Sum-rule bounds on the Van Vleck susceptibility of SH⁻

SH⁻ has a bond of 1.35 Å, with z pointing from S to H. Ĥ is the Coulomb Hamiltonian of 8 electrons (10 more are frozen) in 8 orbitals: 4σ² 5σ² 2π⁴ of Hartree–Fock (RHF) in aug-cc-pVDZ, and the 4 virtual combinations spanning their coupled response to a magnetic field along x. Its rounded integrals define a finite-basis problem, not the continuum one. Energies are in Eh, with totals counted from E(RHF) = −398.134 Eh. The Fock levels are 4σ −0.645 (81% on S), 5σ −0.253 (66% on S), 2π −0.095 (100% on S), v₁ 0.410, v₂ 0.507, v₃ 0.677 and v₄ 1.575. Percentages are uncertified weights of orbitals on atoms and, below, of vectors in excitations i → a of the RHF determinant (only the largest are listed).

ψ is the lowest of 480 ¹A₁ states (in C₂v). An excited state n, at ω above it, has strength s = |⟨n|L_x|ψ⟩|², with the electrons' angular momentum taken about the centre of nuclear charge. Bound ξ_xx = ½Σs/ω in atomic units, from the sums m_k = Σsωᵏ, which are expectation values in ψ, and a sharp floor under ω. Bounds are rounded outwards. Widths are taken from the printed bounds; other table entries, intermediate steps and diagnostics use unrounded values.

L_x takes ψ into 444 excited ¹B₂ states, as 37% 5σ → v₄, 27% 5σ → v₂ and 14% 4σ → v₄. The lowest (97% 2π → v₁) has ω ≥ Δ = 0.245. Both ψ and Δ come from an untimed diagonalization, and are then verified. The sums are m₀ = 1.35537, m₁ = 1.38460, m₂ = 1.86352 and m₃ = 2.83154. Putting every ω at Δ gives Unsöld's ξ_xx ≤ ½m₀/Δ = 0.67769/0.245 ≈ 2.77. The mean is a₁ = m₁/m₀ = 1.0216, so by convexity ξ_xx ≥ 0.67769/1.0216 ≈ 0.663. With the variance b₁² = m₂/m₀ − a₁² ≈ 0.3313, the worst case is a 2×2 matrix with elements a₁, b₁ and a* that has one level at Δ. That needs a* = 0.245 + 0.3313/(1.0216 − 0.245) ≈ 0.6716, so ξ_xx ≤ 0.67769/(1.0216 − 0.3313/0.6716) ≈ 1.283. From m₃ the true element is a₂ ≈ 1.045, and 0.67769/(1.0216 − 0.3313/1.045) ≈ 0.96 is a lower bound again. In general the sums through m_2k fix k Lanczos steps, and ξ_xx = ½m₀/(a₁ − b₁²/(a₂ − b₂²/…)). As the derivatives of 1/ω alternate in sign, this is too low when cut off after a_k (Gauss), and too high when closed by the a* that puts a pole at Δ (Radau):
k | a_k | b_k | a* | ξ_xx ≥ | ≤ | width/middle
1 | 1.022 | 0.5756 | 0.6716 | 0.663 | 1.283 | 64%
2 | 1.045 | 0.4489 | 0.7852 | 0.962 | 1.128 | 16%
3 | 1.787 | 1.016 | 1.276 | 1.017 | 1.082 | 6.2%
4 | 2.053 | 1.067 | 1.709 | 1.045 | 1.072 | 2.6%
5 | 2.392 | 1.092 | 1.990 | 1.0600 | 1.0693 | 0.87%
6 | 2.730 | 1.137 | 1.991 | 1.0658 | 1.0687 | 0.27%
7 | 2.822 | 1.340 | 2.405 | 1.06757 | 1.06850 | 0.087%
8 | 3.165 | 1.340 | 2.610 | 1.06819 | 1.06846 | 0.025%

The 8 steps take 1 ms. At k = 2, Gauss puts the rounded strengths 0.691 at 0.457 and 0.664 at 1.609, and Radau 0.332 at 0.245, 0.547 at 0.879 and 0.476 at 1.728. The uncertified spectrum's main lines are 0.213 at 0.245 (97% 2π → v₁), 0.255 at 0.491 (53% 5σ → v₂) and 0.285 at 1.508 (62% 5σ → v₄). Radau's pole at Δ gives 60% of its bound, and the real level 41% of ξ_xx. The upper side has 36% of the unrounded slack.

For comparison, coupled Hartree–Fock with all electrons and all of aug-cc-pVDZ gives ξ_xx = 1.17 (uncertified). Adding the diamagnetic term −¼⟨Σ(y² + z²)⟩ = −8.79257 of all electrons to the last row puts the magnetizability along x, in this space and about this origin, in [−7.725, −7.724].

Changing S–H from 1.35 Å, with new orbitals:
S–H | Δ | m₀ | a₁ | b₁ | ξ_xx at k = 1 | at k = 8
1.20 Å | 0.256 | 1.145 | 1.094 | 0.598 | [0.523, 1.004] | [0.85089, 0.85110]
1.60 Å | 0.163 | 1.864 | 0.8425 | 0.525 | [1.10, 2.61] | [1.9571, 1.9583]
1.80 Å | 0.113 | 2.374 | 0.6875 | 0.441 | [1.72, 4.63] | [3.3428, 3.3460]
2.20 Å | 0.059 | 3.566 | 0.4718 | 0.223 | [3.77, 9.15] | [8.680, 8.697]

So ξ_xx rises at each step from 1.20 Å to 2.20 Å.